Bounds on ground-state correlations in the Hubbard model on a chain with four-rings and five sites per cell at n = 1

Spin-½ electrons move on an infinite one-dimensional lattice with sites A, B, C, D and E in each cell. Each cell's bonds, with the far end's cell offset in brackets, are of two types:
  α: A–C, B–C, E–A(1), E–B(1)
  β: A–D, B–D, D–E, D–C(1)
Coordination numbers are 3 for A, B, C and E, and 4 for D.

  H = −Σ_bonds t T_ij + Σ_sites (U/2) q_i²,

with T_ij = Σ_σ (c†_iσ c_jσ + h.c.) and q_i = n_i − 1. Here t = 1 and U = 2. There is n = 1 electron per site, and e is the ground-state energy per site. What can be proved about ⟨q(D0)²⟩ and ⟨T(A0,D0)⟩ and about other local means, in any ground state averaged over the translations and point symmetries of H? Sites are named by position, so B1 is site B of cell 1.

Bounds and proved ranges are rounded outwards (lower ends down, upper ends up). Percentages and ratios come from the printed numbers.

Averaging also over spin rotations and the particle–hole symmetry changes none of the means bounded here. The state's expectation values (moments) have the given density, and obey four more kinds of constraint. Minimizing and maximizing a mean over all symmetric moments that do so is a semidefinite program, whose dual certifies the range.

Positivity: ⟨O†O⟩ ≥ 0 for every O on one bond, and for all linear combinations of the following. Operators are taken from windows: those of radius 0 to 3, counted in bonds, around the site A0 hold 1, 4, 8 and 12 sites. The largest supplies c_i; b_i. That of radius 2 supplies S_i; {n_i, n_i²}; c_i c_i; c†_i c_j; c_i c_j; q_i c_j; S_i c_j; c†_i c_j c_j; S_i S_j; S_i c_l. Here a pair i, j is a bond; l is two bonds from i; b_iσ = (2n_i,−σ − 1)c_iσ; S is the spin. Adjoints and all spin components are included. Positivity is also imposed for all O on the sites A0 B0 C0 D0. These involve 731 moments and give e ≥ −0.9403.

Energy: a ground state lies below every trial state. Uncorrelated sites, filled at random so as to minimize just the on-site terms, have energy 0. A Hartree–Fock state in a doubled cell (local spins up to 0.33, hardly any net spin) gives e ≤ −0.8814. Matrix-product states of bond dimension 16, 40 and 100 give e ≤ −0.8990, −0.9033 and −0.9046. So the moments' energy is held below −0.9046.

Stationarity: ⟨[H, O]⟩ = 0 for every number-conserving O. A search among O of low degree gave 21 independent equations with no new moments, raising the bound to −0.9383. Examples follow. We write P_ij = c†_i↑ c†_i↓ c_j↓ c_j↑ + h.c., X_ij = Σ_σ (c†_iσ c_jσ + h.c.)(n_i,−σ − ½), Y_ij = Σ_σ (c†_iσ c_jσ + h.c.)(n_i,−σ − n_j,−σ)², S_ij = ½ c†_i σ c_j + h.c. (σ being the Pauli matrices) and R_kij = c†_k↑ c†_k↓ (c_i↓ c_j↑ + c_j↓ c_i↑) + h.c.
O = Σ_σ (n_i,−σ − ½) c†_iσ c_jσ − h.c., with i = D0, j = A0, gives after merging equivalent terms
  −1 + 2⟨q(D0)²⟩ − ⟨q(A0) q(D0)⟩ + 4⟨S(A0)·S(D0)⟩ + 2⟨P(A0,D0)⟩ + ⟨Y(A0,D0)⟩ + 2⟨X(D0,C0)⟩ − 0.5⟨q(D0) T(A0,B0)⟩ + 2⟨S(D0)·S(A0,B0)⟩ + ⟨R(D0,A0,B0)⟩ − ⟨q(D0) T(A0,E0)⟩ + 4⟨S(D0)·S(A0,E0)⟩ + 2⟨R(D0,A0,E0)⟩ = 0.
From the best trial state's unrounded means these terms are about −1.0000, 0.7328, 0.0680, −0.5902, 0.1359, 0.5582, 0.0709, 0.0680, −0.1068, 0.1359, 0.1406, −0.4944 and 0.2811, which cancel to four decimals. Without stationarity, the moments found at the lowest and highest ⟨q(D0)²⟩ make it −0.80 and 0.65.
O = Σ_σ (n_i,−σ − ½) c†_iσ c_jσ − h.c., with i = A0, j = D0, gives after merging equivalent terms
  −1 + 2⟨q(A0)²⟩ + ⟨X(A0,B0)⟩ − ⟨q(A0) q(D0)⟩ + 4⟨S(A0)·S(D0)⟩ + 2⟨P(A0,D0)⟩ + ⟨Y(A0,D0)⟩ + 2⟨X(A0,E0)⟩ − ⟨q(A0) T(C0,D0)⟩ + 4⟨S(A0)·S(C0,D0)⟩ + 2⟨R(A0,C0,D0)⟩ = 0.
From the best trial state's unrounded means these terms are about −1.000, 0.503, 0.207, 0.068, −0.590, 0.136, 0.558, 0.056, 0.128, −0.323 and 0.257, which cancel to three decimals. Without stationarity, the moments found at the lowest and highest ⟨q(D0)²⟩ make it −0.45 and 0.10.
O = Σ_σ (n_i,−σ − ½) c†_iσ c_jσ − h.c., with i = C1, j = A1, gives after merging equivalent terms
  −1 + 2⟨q(A1)²⟩ + ⟨X(A1,B1)⟩ − ⟨q(A1) q(C1)⟩ + 4⟨S(A1)·S(C1)⟩ + 2⟨P(A1,C1)⟩ + ⟨Y(A1,C1)⟩ + ⟨X(C1,D1)⟩ − 0.5⟨q(C1) T(A1,B1)⟩ + 2⟨S(C1)·S(A1,B1)⟩ + ⟨R(C1,A1,B1)⟩ − 0.5⟨q(C1) T(D0,A1)⟩ + 2⟨S(C1)·S(D0,A1)⟩ + ⟨R(C1,D0,A1)⟩ = 0.
From the best trial state's unrounded means these terms are about −1.000, 0.503, 0.207, 0.054, −0.953, 0.107, 0.588, 0.045, 0.054, 0.256, 0.107, 0.064, −0.161 and 0.128, with sum −0.001.

Stability: the state is a ground state of H − μN for some chemical potential μ, so ⟨O†[H − μN, O]⟩ ≥ 0. This is imposed for linear combinations of one-site operators from the window of radius 2. Particle–hole symmetry allows μ = 0, so they may add or remove particles. For Hermitian O it is the sum rule ⟨[O, [H, O]]⟩ ≥ 0:
  O = q(D0) gives 4⟨T(A0,D0)⟩ ≥ 0.

The table has the proved ranges as constraints are added, and then as some are weakened again.
constraints | ⟨q(D0)²⟩ | ⟨T(A0,D0)⟩ | seconds
single bonds and energy | 0.000 to 1.000 | −0.427 to 2.000 | <0.1
positivity and energy | 0.197 to 0.567 | 0.621 to 0.942 | 4
+ stationarity | 0.276 to 0.493 | 0.712 to 0.882 | 3
+ stability | 0.276 to 0.492 | 0.712 to 0.881 | 4
all four, with the mean-field ceiling −0.8814 | 0.248 to 0.519 | 0.656 to 0.887 | 4
no energy ceiling | 0.167 to 0.538 | 0.465 to 0.889 | 4
no energy ceiling and no stability | 0.000 to 1.000 | −0.896 to 0.896 | 3
For ⟨q(D0)²⟩, stationarity narrows the range by 41%. With no ceiling it is 1.7 times as wide, and there stability cuts 63% of the range. For ⟨T(A0,D0)⟩, stationarity narrows the range by 47%. With no ceiling it is 2.5 times as wide, and there stability cuts 76% of the range.

With all constraints, the proved ranges are these, beside uncertified values.
mean | bonds apart | proved range | best trial state | mean field
⟨q(D0)²⟩ | 0 | 0.276 to 0.492 | 0.366 | 0.417
⟨q(A0)²⟩ | 0 | 0.211 to 0.328 | 0.251 | 0.280
⟨T(A0,D0)⟩ | 1 | 0.712 to 0.881 | 0.790 | 0.800
⟨T(A0,C0)⟩ | 1 | 0.604 to 0.748 | 0.684 | 0.686
⟨S(A0)·S(C0)⟩ | 1 | −0.323 to 0.047 | −0.238 | −0.154
⟨S(A0)·S(D0)⟩ | 1 | −0.226 to −0.022 | −0.148 | −0.128
⟨S(A0)·S(B0)⟩ | 2 | 0.016 to 0.151 | 0.135 | 0.124
⟨S(C0)·S(D0)⟩ | 2 | −0.113 to 0.137 | 0.064 | 0.069
⟨S(A0)·S(E0)⟩ | 2 | −0.271 to 0.155 | 0.091 | 0.111
⟨q(A0) q(C0)⟩ | 1 | −0.123 to 0.005 | −0.054 | −0.059
⟨q(A0) q(D0)⟩ | 1 | −0.132 to −0.018 | −0.068 | −0.080
⟨q(C0) q(D0)⟩ | 2 | −0.093 to 0.095 | −0.006 | −0.005
⟨q(A0) q(B0)⟩ | 2 | −0.123 to 0.057 | −0.045 | −0.057
⟨q(A0) q(E0)⟩ | 2 | −0.100 to 0.091 | −0.002 | −0.001
⟨P(A0,C0)⟩ | 1 | 0.002 to 0.113 | 0.054 | 0.059
⟨P(A0,D0)⟩ | 1 | 0.027 to 0.117 | 0.068 | 0.080

The sign of the spin correlation is antiferromagnetic for ⟨S(A0)·S(D0)⟩, and ferromagnetic for ⟨S(A0)·S(B0)⟩, and left open for ⟨S(A0)·S(C0)⟩, ⟨S(C0)·S(D0)⟩ and ⟨S(A0)·S(E0)⟩. The ranges exclude none of the mean-field values. The energy itself is known to 3.7% of the 0.9046 gained over the uncorrelated sites: −0.9383 ≤ e ≤ −0.9046.